Ising model on the strained kagome lattice, with J₁, J₂ and J₃

The infinite strained kagome lattice has sites (1,−1), (1,1) of type A and (2,0) of type B, repeated with periods (4,0) and (2,2), with metric R² = x² + 4y². Each site has a spin σ = ±1, and H = Σ J σᵢσⱼ, counting each pair once, with couplings labelled by symmetry class.

class | R² | example | pairs per site
1 | 4 | (−1,1) to (1,1), A–A | 2/3
2 | 5 | (1,1) to (2,0), A–B | 4/3
3 | 13 | (1,1) to (−2,0), A–B | 4/3

Bound the ground-state energy per site, E₀, for (J₁, J₂, J₃) = (3, −1, 1), (3, 1, −1) and (4, −2, −1).

With spatial averages C = ⟨σᵢσⱼ⟩, the energy per site is E = (2/3)J₁C₁ + (4/3)J₂C₂ + (4/3)J₃C₃. An inequality that holds in every state of a small cluster can be averaged over all the cluster's symmetry images. That makes it a linear constraint on these moments in any configuration, periodic or not. Below, a, b, c, … are the values on a cluster's sites, in order, and brackets give the classes of their pairs. Each step adds a constraint that the last optimum violates, and minimizes E again. The steps were picked from a wider search, with the final certificate known.

For (3, −1, 1), E = 2C₁ − (4/3)C₂ + (4/3)C₃. Term by term, E ≥ −14/3 at the moments (C₁, C₂, C₃) = (−1, 1, −1).
On the triangle a (−1,1), b (1,1), c (0,2) [ab in class 1; ac, bc in 2], ⟨(a+b−c)²⟩ = 3 + 2C₁ − 4C₂ ≥ 1, as the sum is odd, so L₁ = 1 + C₁ − 2C₂ ≥ 0. It was −2 at the last optimum; now linear programming gives E ≥ −10/3 at (−1, 0, −1).
On the triangle a (2,0), b (−1,1), c (1,1) [bc in 1; ac in 2; ab in 3], (a+b+c)² ≥ 1 gives L₂ = 1 + C₁ + C₂ + C₃ ≥ 0. It was −1; now E ≥ −22/9 at (−1/3, 1/3, −1).
The certificate is E + 22/9 = (10/9)L₁ + (8/9)L₂ + (4/9)(1 + C₃), in which no term is negative. From above, a search of periodic cells suggests σ = −1 only where x ≡ 0, 1, 2 mod 6 (9-site cell). Per cell 4 of 6, 4 of 12 and 12 of 12 pairs are antiparallel, which matches the optimum, so E₀ = −22/9.
Relative to the ordering energy (a uniformly random configuration’s energy minus this one’s), 22/9, the gap went 91%, 36%, 0, and dropping one constraint reopens it to 91% (L₁) or 36% (L₂). For general couplings the multipliers are (2J₁ − 4J₂)/9 on L₁, (4J₁ + 4J₂)/9 on L₂ and (12J₃ − 4J₁ − 4J₂)/9 on (1 + C₃). Varying J₃ alone, the proof holds for J₃ ≥ 2/3. Below 2/3 the structure is beaten by σ = +1 only where x − y ≡ 0 mod 4 (3-site cell), with moments (−1, 0, 0).

For (3, 1, −1), E = 2C₁ + (4/3)C₂ − (4/3)C₃. With L₁ and L₂, E ≥ −14/3 at (−1, −1, 1).
On the sites of L₁, (a+b+c)² ≥ 1 gives L₃ = 1 + C₁ + 2C₂ ≥ 0. It was −2; now E ≥ −10/3 at (−1, 0, 1).
On the sites of L₂, (b+c−a)² ≥ 1 gives L₄ = 1 + C₁ − C₂ − C₃ ≥ 0. It was −1; now E ≥ −22/9 at (−1/3, −1/3, 1).
The certificate is E + 22/9 = (10/9)L₃ + (8/9)L₄ + (4/9)(1 − C₃). Take σ = −1 only where x ≡ 0 mod 3 (9-site cell). Per cell 4 of 6, 8 of 12 and 0 of 12 pairs are antiparallel, which matches the optimum, so E₀ = −22/9.
Relative to the ordering energy, 22/9, the gap went 91%, 36%, 0, and dropping one constraint reopens it to 91% (L₃) or 36% (L₄). The simpler choice of σ = +1 only where x − y ≡ 0 mod 4 (3-site cell) has moments (−1, 0, 0), so the certificate's nonzero term is 1 − C₃ = 1, and it lies (4/9)·1 = 4/9 above the lower bound.

For (4, −2, −1), E = (8/3)C₁ − (8/3)C₂ − (4/3)C₃. With L₁ to L₄, E ≥ −8/3 at (−1, 0, 0).
The certificate is E + 8/3 = (2/3)L₁ + (4/3)L₄ + (2/3)(1 + C₁). Take σ = +1 only where x − y ≡ 0 mod 4 (3-site cell). Per cell 2 of 2, 2 of 4 and 2 of 4 pairs are antiparallel, which matches the optimum, so E₀ = −8/3.
Relative to the ordering energy, 8/3, dropping one constraint reopens the gap to 50% (L₁) or 50% (L₄). In this structure (0,2) and its periodic copies can each change at no cost, and no two share a term, so the residual entropy is at least (1/3) ln 2 per site.

The searches whose results were kept took under 0.01 s, with candidate clusters and inequalities already listed.